Temple's bound with a proved gap for an 11-site piece of the triangular lattice in the Hubbard model

The sites, with one orbital each, lie on a triangular grid:

       1
 2   3   4   5   6
   7   8   9  10
        11

The 19 nearest-neighbour bonds are 2–3–4–5–6, 7–8–9–10, 1–3, 1–4, 2–7, 3–7, 3–8, 4–8, 4–9, 5–9, 5–10, 6–10, 8–11 and 9–11. The Hamiltonian is H = −t Σ hᵢⱼ + U Σ nᵢ↑nᵢ↓, where hᵢⱼ = Σσ (c†ᵢσ cⱼσ + h.c.) hops along a bond. Here t = 1 and U = 3, so energies are in units of t.

With six electrons and total spin 0, this finite lattice model has 9,075 multiplets, with energies E₀ ≤ E₁ ≤ …. We bound E₀ from both sides, using only products of the Hamiltonian with vectors.

Bounds are rounded outwards: lower ones (including Temple's ρ) down, and upper ones (the mean energies) up. Differences and percentages come from the printed numbers.

Temple's inequality says that a state with mean energy m and variance σ² gives E₀ ≥ m − σ²/(ρ − m), provided that m < ρ ≤ E₁. It follows from ⟨(H − E₀)(H − ρ)⟩ ≥ 0. A Ritz value for E₁ is an upper bound, so it can't serve as ρ. But the repulsion is positive, so no level Eⱼ falls as U grows, and at U = 0 all are known. The one-electron levels are −3.9260, −2.4825, −1.2674, −0.9871, 0.3417, 0.4648, 0.8127, 1.2676, 1.6514, 2 and 2.1249. Listing their occupations from the lowest up, the free singlets begin:

level | occupations | energy
E₀ | 222 | −15.3518
E₁ | 2211 | −15.0715
E₂ | 2202 | −14.7912
E₃ | 2121 | −13.8564
E₄ | 22101 | −13.7427
E₅ | 221001 | −13.6196
E₆ | 2112 | −13.5761
E₇ | 22011 | −13.4624
E₈ | 220101 | −13.3393
E₉ | 2210001 | −13.2717
E₁₀ | 2201001 | −12.9914
E₁₁ | 22100001 | −12.8168
E₁₂ | 22010001 | −12.5365
E₁₃ | 21201 | −12.5276
E₁₄ | 221000001 | −12.4330

The free E₁ gives ρ = −15.072, but at U = 3 the best trial state has m = −13.389838, which is above it. So start from E₁₄ ≥ −12.434 and raise U in steps, with the start and the steps planned from the numerical low spectrum up to the final U. Eⱼ ≥ x means that at most j levels lie below x, so finding i of them in a window under x leaves at most j − i below the window, there and at all larger U. Residuals verify each value to 10⁻⁴ (0.7 s in all, without the planning).

U | known | eigenvalues found below that | conclusion
0.05 | E₁₄ ≥ −12.434 | −12.4816, −12.4853 | E₁₂ ≥ −12.486
0.35 | E₁₂ ≥ −12.486 | −12.5193, −12.6972 | E₁₀ ≥ −12.698
0.6 | E₁₀ ≥ −12.698 | −12.7410, −12.8141, −12.9476, −13.0613, −13.1141, −13.2089 | E₄ ≥ −13.209
0.85 | E₄ ≥ −13.209 | −13.2171 | E₃ ≥ −13.218
2.1 | E₃ ≥ −13.218 | −13.24695 | E₂ ≥ −13.248
2.9 | E₂ ≥ −13.248 | −13.2885 | E₁ ≥ −13.289

So ρ = −13.289 is valid at U = 3, whereas such a chain from E₁₁ or E₁₂ is estimated to end near −13.58 or −13.48. The trial states are Lanczos vectors grown from the free ground singlet, which has Σ⟨nᵢ↑nᵢ↓⟩ = 0.0113 + 0.0468 + 0.1293 + 0.0362 + 0.1093 + 0.0797 + 0.0433 + 0.1137 + 0.1229 + 0.0823 + 0.1102 = 0.8850, and so m ≈ −15.3518 + 3×0.8850. The tridiagonal matrix begins with −12.70, −4.51, −0.57, 0.31, 2.65 on its diagonal and 2.23, 3.65, 6.08, 7.08 beside it. Lehmann's bound is Temple's for the vector of the same Krylov space that makes it highest. Widths are shares of the 0.694 that m gains in all.

Lanczos steps | m ≥ E₀ | σ² | ρ − m | Temple | width | Lehmann | width
0 | −12.696 | 4.99 | −0.593 | no bound | – | no bound | –
1 | −13.267 | 0.813 | −0.022 | no bound | – | no bound | –
2 | −13.338 | 0.228 | 0.049 | −18.0 | 672% | −17.2 | 556%
3 | −13.35998 | 0.1036 | 0.07098 | −14.82 | 210% | −14.32 | 138%
4 | −13.369 | 0.0547 | 0.080 | −14.06 | 100% | −13.75 | 55%
6 | −13.378 | 0.0233 | 0.089 | −13.64 | 38% | −13.49 | 16%
8 | −13.3838 | 0.0166 | 0.0948 | −13.56 | 25% | −13.431 | 6.8%
10 | −13.387 | 0.00663 | 0.098 | −13.455 | 9.8% | −13.409 | 3.2%
12 | −13.3881 | 0.00204 | 0.0991 | −13.409 | 3.0% | −13.3959 | 1.1%
15 | −13.3886 | 0.00106 | 0.0996 | −13.400 | 1.6% | −13.3910 | 0.35%
20 | −13.38970 | 0.000839 | 0.10070 | −13.3981 | 1.2% | −13.39032 | 0.089%
25 | −13.389838 | 0.000014 | 0.100838 | −13.38998 | 0.020% | −13.389903 | 0.0094%

Taking E₀ ≈ −13.389838, after eight steps the upper bound is off by 0.0060 and Temple's by 0.17. The inequality allows the admixed states to sit at ρ, 0.101 above E₀, while their typical excitation energy σ²/(m − E₀) is 0.0166/0.0060 ≈ 2.8. The numerical E₁ ≈ −13.244 in place of ρ would narrow Temple's last bracket by a factor of 1.45. Temple's last bound is −13.38998, and Lehmann's best gives −13.389903 ≤ E₀ ≤ −13.389838. This singlet is nondegenerate, with the next at least 0.100838 higher.